Casimir bounds for a Heisenberg magnet on two fused pentagons

Site i has spin sᵢ and spin vector Sᵢ (ħ = 1). Enclose the lowest eigenvalue E₀ of
  (a) H = 2S₁·S₂ + S₁·S₅ + 2S₁·S₈ + 2S₂·S₃ + 2S₃·S₄ + 2S₄·S₅ + 2S₅·S₆ + 2S₆·S₇ + 2S₇·S₈, with spin 1/2 on sites 1, 3, 5 and 7; 5/2 on sites 2, 4, 6 and 8
  (b) H = S₁·S₂ + S₁·S₅ + S₁·S₈ + 5S₂·S₃ + 5S₃·S₄ + S₄·S₅ + S₅·S₆ + 5S₆·S₇ + 5S₇·S₈, with all spins 1/2
  (c) H = 2S₁·S₂ + 2S₁·S₅ + 2S₁·S₈ + 3S₂·S₃ + 3S₃·S₄ + 2S₄·S₅ + 2S₅·S₆ + 3S₆·S₇ + 3S₇·S₈, with spin 1 on sites 1, 2, 4, 5, 6 and 8; 3/2 on sites 3 and 7

Bounds are rounded outwards (lower ones down, upper ones up). Percentages come from the rounded numbers as printed.

(a) Giving each term its own lowest eigenvalue, E₀ ≥ −115/4. Larger blocks can do better, and the addition of angular momenta solves some of them.

If the spins of two groups of sites add up to p ≥ q, the scalar product of their spin vectors is at least −q(p + 1). Allowing stars (a site with some of its neighbours), write H as the sum of the left sides in
  S₁·(S₂ + S₈) ≥ −(1/2)·6 = −3
  S₁·(S₂ + S₅ + S₈) ≥ −(1/2)·(13/2) = −13/4
  2S₃·(S₂ + S₄) ≥ −2·(1/2)·6 = −6
  2S₅·(S₄ + S₆) ≥ −6
  2S₇·(S₆ + S₈) ≥ −6
The shared terms add up: 1 + 1 = 2 for S₁·S₂, S₁·S₈. So E₀ ≥ −97/4 = −24.25.

For an upper bound, take the state with
  S₂ + S₈ (spin 5) and S₁ coupled to spin 9/2 down, with scalar product −3 and ⟨S₁ᶻ⟩ = 9/22, ⟨S₂ᶻ⟩ = ⟨S₈ᶻ⟩ = −27/11
  S₄ + S₆ (spin 5) and S₅ coupled to spin 9/2 down, with scalar product −3 and ⟨S₄ᶻ⟩ = ⟨S₆ᶻ⟩ = −27/11, ⟨S₅ᶻ⟩ = 9/22
  S₃ᶻ = S₇ᶻ = 1/2
In a group of sites at its largest spin p, Sᵢ acts as sᵢ/p times the group's spin, and an inner bond gives sᵢsⱼ. The moments follow from a rule: if spins p and q are coupled to total spin S with Sᶻ = S, the first has the mean z component [S(S+1) + p(p+1) − q(q+1)]/(2S + 2). A bond between separate factors of the state gives ⟨Sᵢᶻ⟩⟨Sⱼᶻ⟩. This gives ⟨H⟩ = 2·(−3/2) + (9/22)·(9/22) + 2·(−3/2) + 2·(−27/11)·(1/2) + 2·(1/2)·(−27/11) + 2·(−3/2) + 2·(−3/2) + 2·(−27/11)·(1/2) + 2·(1/2)·(−27/11) ≤ −21.6508.

Hence −24.25 ≤ E₀ ≤ −21.6508, a gap of 12% of the trial energy's depth below the spectrum's mean (at 0). Numerically (uncertified) E₀ ≈ −23.6578, so the upper bound has 77% of the slack.

(b) Term by term, E₀ ≥ −75/4.

Allowing stars, write H as the sum of the left sides in
  (1/2)S₁·(S₂ + S₅ + S₈) ≥ −(1/2)·(1/2)·(5/2) = −5/8
  (1/2)S₂·(S₁ + S₃) ≥ −(1/2)·(1/2)·2 = −1/2
  (9/2)S₃·(S₂ + S₄) ≥ −(9/2)·(1/2)·2 = −9/2
  (1/2)S₄·(S₃ + S₅) ≥ −1/2
  (1/2)S₅·(S₁ + S₄ + S₆) ≥ −5/8
  (1/2)S₆·(S₅ + S₇) ≥ −1/2
  (9/2)S₇·(S₆ + S₈) ≥ −9/2
  (1/2)S₈·(S₁ + S₇) ≥ −1/2
Here 1/2 + 1/2 = 1 for S₁·S₂, S₁·S₅, S₁·S₈, S₄·S₅, S₅·S₆; 1/2 + 9/2 = 5 for S₂·S₃, S₆·S₇; 9/2 + 1/2 = 5 for S₃·S₄, S₇·S₈. So E₀ ≥ −49/4 = −12.25.

For an upper bound, take 4a − 3b − 3c + 2d, where a = (1,2)(3,4)(5,6)(7,8), b = (1,2)(3,4)(5,8)(6,7), c = (1,4)(2,3)(5,6)(7,8), d = (1,4)(2,3)(5,8)(6,7) are products of singlets (↑↓ − ↓↑)/√2. Between two of them, Sᵢ·Sⱼ is −3/4 or 3/4 times the overlap if their bonds link i to j in an odd or even number of steps, and otherwise 0. So
  ⟨a|H|a⟩ = (3/4)(−1 − 5 − 1 − 5) = −9
  ⟨a|b⟩ = −1/2, ⟨a|H|b⟩ = (−3/8)(−1 − 5 − 1 − 5 − 5) = 51/8
  ⟨a|c⟩ = −1/2, ⟨a|H|c⟩ = (−3/8)(−1 − 5 − 5 − 1 − 5) = 51/8
  ⟨a|d⟩ = 1/4, ⟨a|H|d⟩ = (3/16)(−1 − 5 − 5 − 1 − 5 − 5) = −33/8
  ⟨b|H|b⟩ = (3/4)(−1 − 5 − 5) = −33/4
  ⟨b|c⟩ = 1/4, ⟨b|H|c⟩ = (3/16)(−1 − 5 − 5 − 1 − 5 − 5) = −33/8
  ⟨b|d⟩ = −1/2, ⟨b|H|d⟩ = (−3/8)(−1 − 5 − 5 − 5) = 6
  ⟨c|H|c⟩ = (3/4)(−5 − 1 − 5) = −33/4
  ⟨c|d⟩ = −1/2, ⟨c|H|d⟩ = (−3/8)(−5 − 1 − 5 − 5) = 6
  ⟨d|H|d⟩ = (3/4)(−5 − 5) = −15/2
and ⟨H⟩ = [16·(−9) − 24·(51/8) − 24·(51/8) + 16·(−33/8) + 9·(−33/4) + 18·(−33/8) − 12·6 + 9·(−33/4) − 12·6 + 4·(−15/2)]/[16 − 24·(−1/2) − 24·(−1/2) + 16·(1/4) + 9 + 18·(1/4) − 12·(−1/2) + 9 − 12·(−1/2) + 4] = −1217/110 ≤ −11.0636.

Hence −12.25 ≤ E₀ ≤ −11.0636, a gap of 11% of the trial energy's depth below the spectrum's mean (at 0). Numerically E₀ ≈ −11.1976, so the lower bound has 89% of the slack.

(c) Term by term, E₀ ≥ −50.

Allowing stars, write H as the sum of the left sides in
  S₁·(S₂ + S₅ + S₈) ≥ −1·4 = −4
  S₂·(S₁ + S₃) ≥ −1·(7/2) = −7/2
  2S₃·(S₂ + S₄) ≥ −2·(3/2)·3 = −9
  S₄·(S₃ + S₅) ≥ −7/2
  S₅·(S₁ + S₄ + S₆) ≥ −4
  S₆·(S₅ + S₇) ≥ −7/2
  2S₇·(S₆ + S₈) ≥ −9
  S₈·(S₁ + S₇) ≥ −7/2
Here 1 + 1 = 2 for S₁·S₂, S₁·S₅, S₁·S₈, S₄·S₅, S₅·S₆; 1 + 2 = 3 for S₂·S₃, S₆·S₇; 2 + 1 = 3 for S₃·S₄, S₇·S₈. So E₀ ≥ −40.

For an upper bound, take the state with
  S₂ + S₄ (spin 2) and S₃ coupled to spin 1/2 up, with scalar product −9/2 and ⟨S₂ᶻ⟩ = ⟨S₄ᶻ⟩ = 1/2, ⟨S₃ᶻ⟩ = −1/2
  S₇ and S₆ + S₈ (spin 2) coupled to spin 1/2 up, with scalar product −9/2 and ⟨S₆ᶻ⟩ = ⟨S₈ᶻ⟩ = 1/2, ⟨S₇ᶻ⟩ = −1/2
  the singlet S₁·S₅ = −2
This gives ⟨H⟩ = 2·(−2) + 3·(−9/4) + 3·(−9/4) + 3·(−9/4) + 3·(−9/4) = −31.

Hence −40 ≤ E₀ ≤ −31, a gap of 29% of the trial energy's depth below the spectrum's mean (at 0). Numerically E₀ ≈ −34.6501, so the lower bound has 59% of the slack.